Ground-state bootstrap of two planar rotors with cosine coupling

The angles φⱼ have period 2π, and nⱼ = −i ∂/∂φⱼ has no cut-off. H = n₁² + n₂² + V, with
  V = −2 cos(φ₁ − φ₂) − cos 3φ₁ − 6 cos 3φ₂.
Bound the ground energy E₀ on both sides.

Bounds are rounded outwards (lower ones down, upper ones up). Gaps and growth factors come from the printed numbers.

The ground state is invariant under (φ₁, φ₂) → (−φ₁, −φ₂). For an angle θ, write i[H, θ] = 2κm with [θ, m] = i, and V′ = i[m, V]. The stationarity of m sin tθ is the recursion 2κt⟨m cos tθ m⟩ = ⟨V′ sin tθ⟩ − ½κt³⟨cos tθ⟩. For instance, at t = 1:
  θ = 3φ₁: κ = 9, m = (1/3)n₁, V′ = (2 sin(φ₁ − φ₂) + 3 sin 3φ₁)/3
    ⟨m cos θ m⟩ = (3 − 27⟨cos 3φ₁⟩ + 2⟨cos(2φ₁ + φ₂)⟩ − 2⟨cos(4φ₁ − φ₂)⟩ − 3⟨cos 6φ₁⟩)/108
  θ = φ₁ − φ₂: κ = 2, m = 0.5n₁ − 0.5n₂, V′ = 2 sin(φ₁ − φ₂) + 1.5 sin 3φ₁ − 9 sin 3φ₂
    ⟨m cos θ m⟩ = (4 − 4⟨cos(φ₁ − φ₂)⟩ + 3⟨cos(2φ₁ + φ₂)⟩ + 18⟨cos(φ₁ + 2φ₂)⟩ − 4⟨cos(2φ₁ − 2φ₂)⟩ − 3⟨cos(4φ₁ − φ₂)⟩ − 18⟨cos(φ₁ − 4φ₂)⟩)/16
  θ = 3φ₂: κ = 9, m = (1/3)n₂, V′ = (−2 sin(φ₁ − φ₂) + 18 sin 3φ₂)/3
    ⟨m cos θ m⟩ = (18 + 2⟨cos(φ₁ + 2φ₂)⟩ − 27⟨cos 3φ₂⟩ − 2⟨cos(φ₁ − 4φ₂)⟩ − 18⟨cos 6φ₂⟩)/108

For a real periodic F, H is the local energy ε = (H exp F)/exp F plus a positive form in the operators ∂ⱼ − ∂ⱼF. Take
  F = 0.2 cos(φ₁ − φ₂) + 0.12 cos 3φ₁ + 0.45 cos 3φ₂
  ∂₁F = −0.2 sin(φ₁ − φ₂) − 0.36 sin 3φ₁
  ∂₂F = 0.2 sin(φ₁ − φ₂) − 1.35 sin 3φ₂
  ε = −1.01605 − 1.6 cos(φ₁ − φ₂) + 0.08 cos 3φ₁ − 0.072 cos(2φ₁ + φ₂) − 0.27 cos(φ₁ + 2φ₂) − 1.95 cos 3φ₂ + 0.04 cos(2φ₁ − 2φ₂) + 0.072 cos(4φ₁ − φ₂) + 0.27 cos(φ₁ − 4φ₂) + 0.0648 cos 6φ₁ + 0.91125 cos 6φ₂
A sum of squares proves ε ≥ −4.1, so E₀ ≥ −4.1. With more harmonics,
  F = 0.6 cos(φ₁ − φ₂) + 0.08 cos 3φ₁ + 0.17 cos(φ₁ + 2φ₂) + 0.45 cos 3φ₂ − 0.02 cos(φ₁ − 4φ₂) − 0.02 cos 6φ₂
  ε = −1.3829 − 1.151 cos(φ₁ − φ₂) − 0.28 cos 3φ₁ − 0.246 cos(2φ₁ + φ₂) + 0.0304 cos(φ₁ + 2φ₂) − 1.626 cos 3φ₂ + 0.343 cos(2φ₁ − 2φ₂) + 0.144 cos(4φ₁ − φ₂) + 0.5108 cos(φ₁ − 4φ₂) + 0.0288 cos 6φ₁ + 0.0408 cos(4φ₁ + 2φ₂) + 0.07705 cos(2φ₁ + 4φ₂) + 0.531 cos(φ₁ + 5φ₂) + 0.16745 cos 6φ₂ − 0.06 cos(2φ₁ − 5φ₂) − 0.0048 cos(4φ₁ − 4φ₂) − 0.18 cos(φ₁ − 7φ₂) − 0.0408 cos(φ₁ + 8φ₂) − 0.162 cos 9φ₂ + 0.0034 cos(2φ₁ − 8φ₂) + 0.0096 cos(φ₁ − 10φ₂) + 0.0072 cos 12φ₂
Now ε ≥ −3.38, so E₀ ≥ −3.38.

At level L, an operator O combines products of up to L of V's exponentials, and of up to L − 1 with one nⱼ. Every state has ⟨O†O⟩ ≥ 0, and the ground state is stationary and has ⟨O†[H, O]⟩ ≥ 0 too. The least and greatest ⟨H⟩ that they allow bound E₀, by exactly checked semidefinite duals. The gap is from the lower bound to the best trial energy, relative to the energy gained from V, −E₀ ≈ 2.73.

L | operators | lower, from ⟨O†O⟩ alone | lower | upper | gap | seconds
1 | 9 | −3.82 | −3.35 | none | 0.23 | 0.08
2 | 39 | −2.812 | −2.739 | 0.58 | 0.0048 | 0.6
3 | 105 | −2.7317 | −2.7257664 | −1.71 | 1.8×10⁻⁶ | 17

Trial states give E₀ ≤ −2.59 (a product state) and E₀ ≤ −2.7257616 (all |nⱼ| ≤ 15). With constraints left out at level 2:

restriction | lower | distance from the best trial energy grows by
⟨O†[H, O]⟩ ≥ 0 only at level 1, stationarity kept | −2.796 | ×5.3
no product of two exponentials | −2.87 | ×11
no new operator uses 3φ₁ | −2.768 | ×3.2
no new operator uses φ₁ − φ₂ | −2.86 | ×10
no new operator uses 3φ₂ | −3.07 | ×26

The constraints bound other means too. The last two columns are uncertified.

mean of | certified at level 2, with ⟨H⟩ ≤ the trial energy | an optimum of ⟨O†O⟩ ≥ 0 at level 1 | product state
cos(φ₁ − φ₂) | [0.693, 0.743] | 0.76 | 0.73
cos 3φ₁ | [0.171, 0.201] | 0.39 | 0.20
cos 3φ₂ | [0.521, 0.565] | 0.59 | 0.56
n₁² | [0.434, 0.532] | 0.42 | 0.56
n₁n₂ | [−0.160, −0.098] | −0.066 | 0 within 10⁻⁴
n₂² | [1.54, 1.82] | 1.23 | 1.88

Second-order perturbation theory gives −3.056, which is provably too low. The harmonic approximation min V + ½Σω, with min V ≈ −9 and ω ≈ 4.67, 10.59, gives −1.37, which is provably too high.